Bounds on the lowest ²Σ⁺ and ⁴Σ⁺ levels of BeH₄⁵⁺ (line, R = 1.5 bohr)

Three electrons move in the continuum around fixed nuclei: H(1), Be, H(2), H(3) and H(4) lie on a line in that order, with spacing R, where R = 1.5. In atomic units Ĥ = h₁ + h₂ + h₃ + 1/r₁₂ + 1/r₁₃ + 1/r₂₃, with h = −∇²/2 − 1/r_H(1) − 4/r_Be − 1/r_H(2) − 1/r_H(3) − 1/r_H(4). Energies omit the nuclear repulsion, 2·1/1.5 + 2·4/1.5 + 2·1/3 + 4/3 + 1/4.5 + 4/4.5 + 1/6 ≈ 9.944. The point group is C∞v, of whose rotations about the z axis only multiples of 45° are used to sort the states. In each of the sectors ²Σ⁺ (totally symmetric) and ⁴Σ⁺, the levels are E₀ ≤ E₁ ≤ …, with each multiplet counted once. Enclose E₀.

Bounds are rounded outwards (lower ones and ρ down, upper ones up). Percentage gaps come from the printed numbers.

The simplest bound unites the centres. With the hydrogen-like g_A = −∇²/2 − 8/r_A, h = (1/8)g_H(1) + (1/2)g_Be + (1/8)g_H(2) + (1/8)g_H(3) + (1/8)g_H(4), so dropping the repulsion and filling each g's shells gives at least −72 for doublets (1s² 2s) and −48 for quartets (1s 2s 2p). The states of h below −1.57 are counted by the eigenvalues above 1 of its Birman–Schwinger kernel. Expanding that in 1925 Sturmians, with a bound on the rest, shows that eigenvalue number 24 is at most 0.991, so there are only 23: 9×σ + 5×π + 2×δ. Gaussian orbitals |i⟩ approximate those, and 7×σ + 3×π + δ more allow for correlation. Bounds on their residuals prove h ≥ Σ eᵢ|i⟩⟨i| − 1.57(1 − P), where P projects on all 38. These are the main ones used below, with their radius about the centre of charge, their mean inverse distance from each kind of centre (which shows where they sit) and their e:

orbital | √⟨r²⟩ | ⟨1/r_H(1)⟩ | ⟨1/r_Be⟩ | ⟨1/r_H(2)⟩ | ⟨1/r_H(3)⟩ | ⟨1/r_H(4)⟩ | e
1σ | 1.03 | 0.67 | 4.00 | 0.67 | 0.33 | 0.22 | −9.896
2σ | 1.15 | 0.49 | 0.93 | 1.29 | 0.52 | 0.29 | −4.334
3σ | 2.07 | 1.13 | 1.03 | 0.49 | 0.30 | 0.20 | −3.894
1π | 1.52 | 0.57 | 1.07 | 0.61 | 0.33 | 0.22 | −3.700
4σ | 2.1 | 0.29 | 0.56 | 0.71 | 1.11 | 0.55 | −3.211
5σ | 2.4 | 0.60 | 0.59 | 0.70 | 0.50 | 0.43 | −2.677
1δ | 2.3 | 0.41 | 0.56 | 0.47 | 0.31 | 0.22 | −2.213

Without repulsion a configuration has its bare energy, the sum of its e. Bazley's projection restores part of the repulsion: by Cauchy–Schwarz, 1/r₁₂ is at least the operator that is (Q r₁₂ Q)⁻¹ on a set Q of orbital pairs and 0 elsewhere. One use of it is to split Ĥ into pairs, as half the sum of hᵢ + hⱼ + 2/rᵢⱼ. Each term is then above −12.846 (³Σ⁺) as a triplet and −15.668 (¹Σ⁺) as a singlet. That gives (3/4)(−12.846 − 15.668) ≥ −21.386 for doublets, which have on average 3/2 pairs of each kind, and (3/2)(−12.846) ≥ −19.269 for quartets, whose three pairs are all triplets. With the three projected repulsions kept together, a state with an electron outside P is only known to lie above the other two electrons' bound plus that electron's −1.57. That is a ceiling on the bounds, at −17.639 − 1.57 = −19.209 for doublets and −13.476 − 1.57 = −15.046 for quartets. With all pairs in Q, the sectors with the lowest bounds are:

sector | lowest configuration | bare | configurations | E₀ ≥
²Σ⁺ | (1σ)² 2σ | −9.896 − 9.896 − 4.334 = −24.126 | 2720 | −20.574
²Π | (1σ)² 1π | −9.896 − 9.896 − 3.700 = −23.492 | 3472 | −19.686
²Δ | (1σ)² 1δ | −9.896 − 9.896 − 2.213 = −22.005 | 2211 | ceiling
⁴Σ⁺ | 1σ 2σ 3σ | −9.896 − 4.334 − 3.894 = −18.124 | 1140 | −16.197
⁴Π | 1σ 2σ 1π | −9.896 − 4.334 − 3.700 = −17.930 | 1640 | −15.777
⁴Σ⁻ | 1σ (1π)² | −9.896 − 3.700 − 3.700 = −17.296 | 756 | ceiling
⁴Δ | 1σ 2σ 1δ | −9.896 − 4.334 − 2.213 = −16.443 | 1010 | ceiling
⁴Φ | 1σ 1π 1δ | −9.896 − 3.700 − 2.213 = −15.809 | 488 | ceiling

The next bare energies in ²Σ⁺ are (1σ)² 3σ at −23.686, (1σ)² 4σ at −23.003 and (1σ)² 5σ at −22.469. The next bare energies in ⁴Σ⁺ are 1σ 2σ 4σ at −17.441, 1σ 3σ 4σ at −17.001 and 1σ 2σ 5σ at −16.907. With Q limited to pairs of the lowest orbitals (50 s in all), the ceiling and the first two levels' bounds are:

orbitals | ²Σ⁺ ceiling | E₀ ≥ | E₁ ≥ | ⁴Σ⁺ ceiling | E₀ ≥ | E₁ ≥
2 | −19.524 | −21.849 | −21.166 | −15.361 | −17.434 | −17.003
3 | −19.487 | −21.129 | −20.868 | −15.167 | −16.749 | −16.303
5 | −19.482 | −21.124 | −20.863 | −15.107 | −16.749 | −16.303
7 | −19.466 | −20.869 | −20.346 | −15.092 | −16.300 | −15.891
12 | −19.463 | −20.858 | −20.337 | −15.078 | −16.283 | −15.855
23 | −19.441 | −20.832 | −20.296 | −15.073 | −16.257 | −15.836
31 | −19.419 | −20.799 | −20.269 | −15.062 | −16.243 | −15.818
38 | −19.209 | −20.574 | −20.024 | −15.046 | −16.197 | −15.788

For a normalized ψ of K symmetrized correlated Gaussians, λ = ⟨Ĥ⟩ is an upper bound and r = (Ĥ − λ)ψ is the residual. If λ < ρ ≤ E₁, then (Ĥ − E₀)(Ĥ − ρ) ≥ 0, which gives Temple's E₀ ≥ λ − ‖r‖²/(ρ − λ). Even with half its kinetic energy, h is certified to stay above −21. So with T the electrons' kinetic energy and any s > 0, Ĥ + c ≥ (T + s)/2 for c = 63 + s/2. Dividing the product by Ĥ + c discounts the residual's short wavelengths, and gives the weighted bound E₀ ≥ λ − μ(ρ + c)/(ρ − λ) for a certified μ ≥ 2⟨r|(T + s)⁻¹|r⟩. Both norms are rounded up far enough to cover the rounding of λ.

²Σ⁺ has ρ = −20.024, s = 20 and c = 73:

K | λ | ‖r‖² | μ | Temple's bound | weighted bound | seconds
4 | −20.128 | 83.7 | 0.282 | −825.0 | −163.775 | 0.3
8 | −20.257 | 43.5 | 0.0985 | −207.0 | −42.653 | 0.6
16 | −20.318 | 38.7 | 0.0536 | −152.0 | −29.977 | 1.4
32 | −20.349 | 25.1 | 0.0220 | −97.6 | −23.936 | 4.2
64 | −20.360 | 16.3 | 0.00663 | −68.9 | −21.406 | 15
128 | −20.363 | 7.48 | 0.00164 | −42.5 | −20.620 | 54
256 | −20.3638 | 3.76 | 0.000318 | −31.5 | −20.4134 | 240

In the last row ρ − λ = 0.3398, so the weighted bound subtracts 0.000318·52.976/0.3398 ≤ 0.0496.

⁴Σ⁺ has ρ = −15.788, s = 20 and c = 73:

K | λ | ‖r‖² | μ | Temple's bound | weighted bound | seconds
4 | −15.904 | 55.6 | 0.206 | −495.3 | −117.505 | 0.3
8 | −16.022 | 39.5 | 0.113 | −184.9 | −43.651 | 0.8
16 | −16.108 | 30.7 | 0.0714 | −112.1 | −28.874 | 1.7
32 | −16.150 | 18.7 | 0.0279 | −67.9 | −20.560 | 4.8
64 | −16.166 | 12.6 | 0.0115 | −49.5 | −17.907 | 16
128 | −16.172 | 6.70 | 0.00314 | −33.7 | −16.640 | 63
256 | −16.173 | 3.89 | 0.000764 | −26.3 | −16.287 | 230

In the last row ρ − λ = 0.385, so the weighted bound subtracts 0.000764·57.212/0.385 ≤ 0.114.

Here are the lower bounds together. In brackets is each one's gap to the best upper bound, relative to the ionization energy (the ion's ground energy, from a separate trial function, less this level's upper bound: −17.437 + 20.363 = 2.926 for ²Σ⁺) and the mean electron repulsion (1.760 for ⁴Σ⁺).

method | ²Σ⁺ | ⁴Σ⁺
united centres | −72 (1765%) | −48 (1808%)
bare | −24.126 (129%) | −18.124 (111%)
pairs | −21.386 (35%) | −19.269 (176%)
Bazley, 38 orbitals | −20.574 (7.2%) | −16.197 (1.4%)
Temple | −31.5 (381%) | −26.3 (575%)
weighted | −20.4134 (1.7%) | −16.287 (6.5%)
E₀ ∈ | [−20.4134, −20.3638] | [−16.197, −16.173]

⁴Σ⁺ − ²Σ⁺ is in [4.1668, 4.2404], and the first row whose bound on ⁴Σ⁺ proves that order is "bare". Adding at least 9.944 for the centres puts ²Σ⁺ above −10.470, at least 3.627 above separated ground-state Be²⁺ + H + H⁺ + H⁺ + H⁺ (at most −(4 − 5/16)² − 1/2 ≤ −14.097, by a screened 1s² trial function). Adding at least 9.944 for the centres puts ⁴Σ⁺ above −6.253, at least 2.747 above separated ground-state Be³⁺ + H + H + H⁺ + H⁺ (−8 − 1/2 − 1/2 = −9). The lowest doublet is ²Σ⁺, as the same methods give ²Π ≥ −19.686 and at least −19.209 in every other sector. The lowest quartet is ⁴Σ⁺, as the same methods give ⁴Π ≥ −15.777 and at least −15.046 in every other sector. The last trial functions have these means, which are not bounds (Σ runs over the electrons or their pairs, and equivalent centres are averaged):

state | kinetic energy | r₁₂ | Σ1/rᵢⱼ | Σ1/r_H(1) | Σ1/r_Be | Σ1/r_H(2) | Σ1/r_H(3) | Σ1/r_H(4)
²Σ⁺ | 14.736 | 1.62 | 3.313 | 1.659 | 7.957 | 2.571 | 1.504 | 0.848
⁴Σ⁺ | 10.991 | 2.14 | 1.760 | 2.289 | 5.540 | 2.393 | 1.319 | 0.766